Exact dimer ground states of a spin-½ chain with one dimer and a lone spin per cell

Each cell n ∈ ℤ has spins aₙ, bₙ and cₙ of length ½ (ħ = 1), in that order. With Tₙ = aₙ + bₙ,

H = D + λV, D = Σₙ 0.5 Tₙ², V = Σₙ [cₙ·Tₙ + aₙ₊₁·Tₙ].

Singlets on these dimers have energy 0. Bracket the range −λ₋ ≤ λ ≤ λ₊ in which no state is lower.

Bounds are rounded outwards (lower ones down, upper ones up), but values after ≈ are rounded to the nearest. Percentages come from the printed bounds.

If C is a spin, or a sum of spins, outside a dimer of total spin T, and has length at most ℓ, then −r T²/2 ≤ C·T ≤ ℓ T²/2, with r = 1 for ℓ = ½ and ℓ + 1 otherwise, the triplet being the worst case. H ≥ 0 as long as each dimer's term in D pays for its terms in λV.

For λ > 0, the terms of V, grouped by dimer, obey (cₙ + aₙ₊₁)·Tₙ ≥ −2 Tₙ²/2, so λ₊ ≥ 1/2. H is also the sum of the translates of

0.14 T₁² + 0.36 T₂² + λ[0.18 c₁·T₁ + 0.82 c₂·T₂ + 0.52 a₂·T₁ + 0.48 a₃·T₂],

which on a₁…a₃ first turns negative at |λ| = 0.5464 for total spin ½, 0.6482 for 3/2 and 1.2994 for 5/2 (and no sooner for any other), so λ₊ ≥ 0.546.

Any state with ⟨λV⟩ < 0 wins once |λ| > ⟨D⟩/|⟨V⟩|. Trial states that gained little or nothing are left out. As a product state that repeats every two cells, couple c₁ + a₂ (spin 1) with b₁ to total spin ½, pointing down, so that, for example, ⟨b₁·c₁⟩ = −1/2, ⟨cᶻ₁⟩ = −1/3 and ⟨bᶻ₁⟩ = 1/6; likewise c₂ + a₃ with b₂, pointing up. Per cell this has ⟨D⟩ = 29/36 and ⟨V⟩ = −11/9, so λ₊ ≤ 29/44 ≈ 0.6591. The best state of a finite run, with singlets and unpolarized lone spins elsewhere, gives λ₊ ≤ 0.6211 on a₁…c₂ (total spin 0), 0.5960 on a₁…b₃ (0), 0.5925 on a₁…c₃ (½), 0.5896 on a₁…b₄ (½) and 0.5887 on a₁…c₄ (0). Matrix-product states of bond dimension χ give λ₊ ≤ 0.7774/1.3471 ≤ 0.5771 (χ = 8) and 0.7551/1.3115 ≤ 0.5758 (χ = 16). The shares printed above for a₁…a₃ are rounded, so its optimized bound below is higher. Sharing each term among its copies in a cluster, equally or optimally, gives these lower bounds on λ₊:

best cluster tried of each length | equal shares | optimized | short of 0.5758 by | time
a₁…a₂ | 0.4999 | 0.4999 | 13% | 0.02 s
c₁…a₃ | 0.4999 | 0.4999 | 13% | 0.02 s
b₁…a₃ | 0.4999 | 0.4999 | 13% | 0.02 s
a₁…a₃ | 0.4999 | 0.548 | 4.8% | 0.03 s
c₁…a₄ | 0.4999 | 0.548 | 4.8% | 0.04 s
b₁…a₄ | 0.4999 | 0.548 | 4.8% | 0.07 s
a₁…a₄ | 0.4999 | 0.557 | 3.3% | 0.2 s
c₁…a₅ | 0.4999 | 0.557 | 3.3% | 0.7 s
a₁…c₄ | 0.513 | 0.557 | 3.3% | 5 s

So 0.557 ≤ λ₊ ≤ 0.5758. The lower bound comes from the row a₁…a₄, and the upper from the state with χ = 16, by separate certificates that are not printed.

For λ < 0, the terms of −V, grouped by dimer, obey −(cₙ + aₙ₊₁)·Tₙ ≥ −Tₙ²/2, so λ₋ ≥ 1.

As a product state that repeats every cell, point a₁, b₁, c₁ up. Per cell this has ⟨D⟩ = 1 and ⟨V⟩ = 1, so λ₋ ≤ 1. So λ₋ = 1 exactly.